Does a stack of four dielectric layers reflect at every angle up to 45°?

An infinite stack of period 1 has thicknesses d = 0.4, 0.1, 0.4 and 0.1 and permittivities ε = 12.5, 2.5, 12.5 and 16. Let ν be the period over the vacuum wavelength, and λ = (2πν)². Light that has angle θ in vacuum obeys −(p u′)′ = λ w u, with p = 1 and w = ε − sin²θ for TE waves, or p = 1/ε and w = 1 − sin²θ/ε for TM waves. The first gap runs from ν₁ to ν₂. Is any frequency in it for both polarizations and all θ ≤ 45°?

Bounds are rounded outwards (lower ones down, upper ones up). Percentages come from the printed numbers.

As θ grows w falls, so by min–max every edge rises, and only ν₂ at 0° and ν₁ at 45° matter. At 0° the two polarizations have the same bands, so start there with TE. The edges are the two lowest antiperiodic eigenvalues λⱼ = 1/xⱼ, and by Hadamard's theorem the period's transfer matrix has (2 + tr T)/4 = Π(1 − λxⱼ). A layer with r = d/p, m = wd and φ² = λrm multiplies (u, pu′) by [[cos φ, r sin φ/φ], [−λm sin φ/φ, cos φ]]. The running product T is a power series with exact rational coefficients, shown here cut short and rounded:

through layer | r | m | T₁₁ | T₁₂ | T₂₁ | T₂₂
1 | 0.4 | 5 | 1 − λ + 0.16667λ² | 0.4 − 0.13333λ | −5λ + 1.6667λ² | 1 − λ + 0.16667λ²
2 | 0.1 | 0.25 | 1 − 1.5125λ + 0.34794λ² | 0.5 − 0.23875λ | −5.25λ + 1.9802λ² | 1 − 1.1125λ + 0.21294λ²
3 | 0.4 | 5 | 1 − 4.6125λ + 3.5192λ² | 0.9 − 1.3171λ | −10.25λ + 16.459λ² | 1 − 4.6125λ + 3.5192λ²
4 | 0.1 | 1.6 | 1 − 5.7175λ + 5.5625λ² | 1 − 1.853λ | −11.85λ + 24.702λ² | 1 − 6.1325λ + 6.0350λ²

The full, unrounded product has
(2 + tr T)/4 ≈ 1 − 2.9625 λ + 2.89938 λ² − 1.13055 λ³ + 0.235244 λ⁴ − 0.0303635 λ⁵ + …

The xⱼ are the Green's operator's eigenvalues, all positive, and Newton's identities give its traces sₙ = Σ xⱼⁿ:
s₁ = Σr Σm/4 = 1×11.85/4 = 2.9625
s₂ ≈ 2.9625 s₁ − 2.89938 × 2 ≈ 2.97765
s₃ ≈ 2.9625 s₂ − 2.89938 s₁ + 1.13055 × 3 ≈ 3.62352
s₄ ≈ 2.9625 s₃ − 2.89938 s₂ + 1.13055 s₁ − 0.235244 × 4 ≈ 4.50962
s₅ ≈ 2.9625 s₄ − 2.89938 s₃ + 1.13055 s₂ − 0.235244 s₁ + 0.0303635 × 5 ≈ 5.67508

Since x₁ ≤ s₁, ν₁ ≥ 0.0924 (Lyapunov, Krein). The ratio sₙ/sₙ₋₁ bounds x₁ from below, being a weighted mean of the xⱼ. Likewise the roots of (s₃ − xs₂)(s₅ − xs₄) = (s₄ − xs₃)² are Ritz values, and bound x₁ and x₂ from below. From these s₂ to s₅, x² − 1.8704x + 0.76162 ≈ 0, so x₁ ≥ 1.2713 and x₂ ≥ 0.599. Each leaves less of s₅ for the other: x₁⁵ + x₂⁵ ≤ s₅, with x₂ ≤ x₁, gives x₁ ≤ 1.4113 and x₂ ≤ 1.19. The exact traces confirm all four. Without rounding, in terms of ν = 1/(2π√x), and ending at other traces, against a true gap of about 0.01597 (uncertified, from the roots of 2 + tr T):

last trace | ν₁ | ν₂ | share of the gap proved
1 | ≥ 0.0924 | ≥ 0.130 | none
2 | [0.121, 0.159] | ≥ 0.144 | none
3 | [0.128, 0.145] | ≥ 0.144 | none
4 | [0.131, 0.143] | [0.145, 0.445] | 12.5%
5 | [0.1339, 0.1412] | [0.146, 0.206] | 30.1%
6 | [0.1366, 0.1389] | [0.149, 0.160] | 63.2%
7 | [0.13756, 0.13786] | [0.1528, 0.1544] | 93.6%
8 | [0.137685, 0.137717] | [0.15356, 0.15376] | 99.2%
9 | [0.1376979, 0.1377012] | [0.153654, 0.153680] | 99.9%

For TM at 45°:

through layer | r | m | T₁₁ | T₁₂ | T₂₁ | T₂₂
1 | 5 | 0.384 | 1 − 0.96λ + 0.1536λ² | 5 − 1.6λ | −0.384λ + 0.12288λ² | 1 − 0.96λ + 0.1536λ²
2 | 0.25 | 0.08 | 1 − 1.066λ + 0.19426λ² | 5.25 − 1.8908λ | −0.464λ + 0.20379λ² | 1 − 1.37λ + 0.29255λ²
3 | 5 | 0.384 | 1 − 4.346λ + 3.1326λ² | 10.25 − 15.381λ | −0.848λ + 1.1815λ² | 1 − 4.346λ + 3.1326λ²
4 | 1.6 | 0.096875 | 1 − 5.7803λ + 5.3957λ² | 11.85 − 23.170λ | −0.944875λ + 1.6707λ² | 1 − 5.4165λ + 4.9860λ²

The full, unrounded product has
(2 + tr T)/4 ≈ 1 − 2.799192 λ + 2.595443 λ² − 0.9600912 λ³ + 0.1897429 λ⁴ − 0.02328154 λ⁵ + …

s₁ = Σr Σm/4 = 11.85×0.944875/4 = 2.7991921875
s₂ ≈ 2.799192 s₁ − 2.595443 × 2 ≈ 2.644590
s₃ ≈ 2.799192 s₂ − 2.595443 s₁ + 0.9600912 × 3 ≈ 3.017845
s₄ ≈ 2.799192 s₃ − 2.595443 s₂ + 0.9600912 s₁ − 0.1897429 × 4 ≈ 3.512153
s₅ ≈ 2.799192 s₄ − 2.595443 s₃ + 0.9600912 s₂ − 0.1897429 s₁ + 0.02328154 × 5 ≈ 4.122874

From these s₂ to s₅, x² − 1.68225x + 0.591628 ≈ 0, so x₁ ≥ 1.1815 and x₂ ≥ 0.500. Then x₁ ≤ 1.3255 and x₂ ≤ 1.13. The exact traces confirm all four. Without rounding, in terms of ν = 1/(2π√x), and ending at other traces, against a true gap of about 0.013864:

last trace | ν₁ | ν₂ | share of the gap proved
1 | ≥ 0.0951 | ≥ 0.134 | none
2 | [0.124, 0.164] | ≥ 0.148 | none
3 | [0.132, 0.149] | ≥ 0.148 | none
4 | [0.136, 0.148] | [0.149, 0.488] | 7.21%
5 | [0.1382, 0.1465] | [0.149, 0.225] | 18.0%
6 | [0.1411, 0.1445] | [0.152, 0.165] | 54.1%
7 | [0.14260, 0.14307] | [0.1557, 0.1577] | 91.1%
8 | [0.142796, 0.142847] | [0.15655, 0.15680] | 98.8%
9 | [0.1428171, 0.1428225] | [0.156667, 0.156698] | 99.9%

So ν₁ at 45° lies in [0.1428171, 0.1428225] for TM, and nine traces likewise put it in [0.14038, 0.14039] for TE, against [0.153654, 0.153680] for ν₂ at 0°. Hence 0.1428225 < ν < 0.153654 is in the gap throughout, which is 68% of the gap proved at 0°.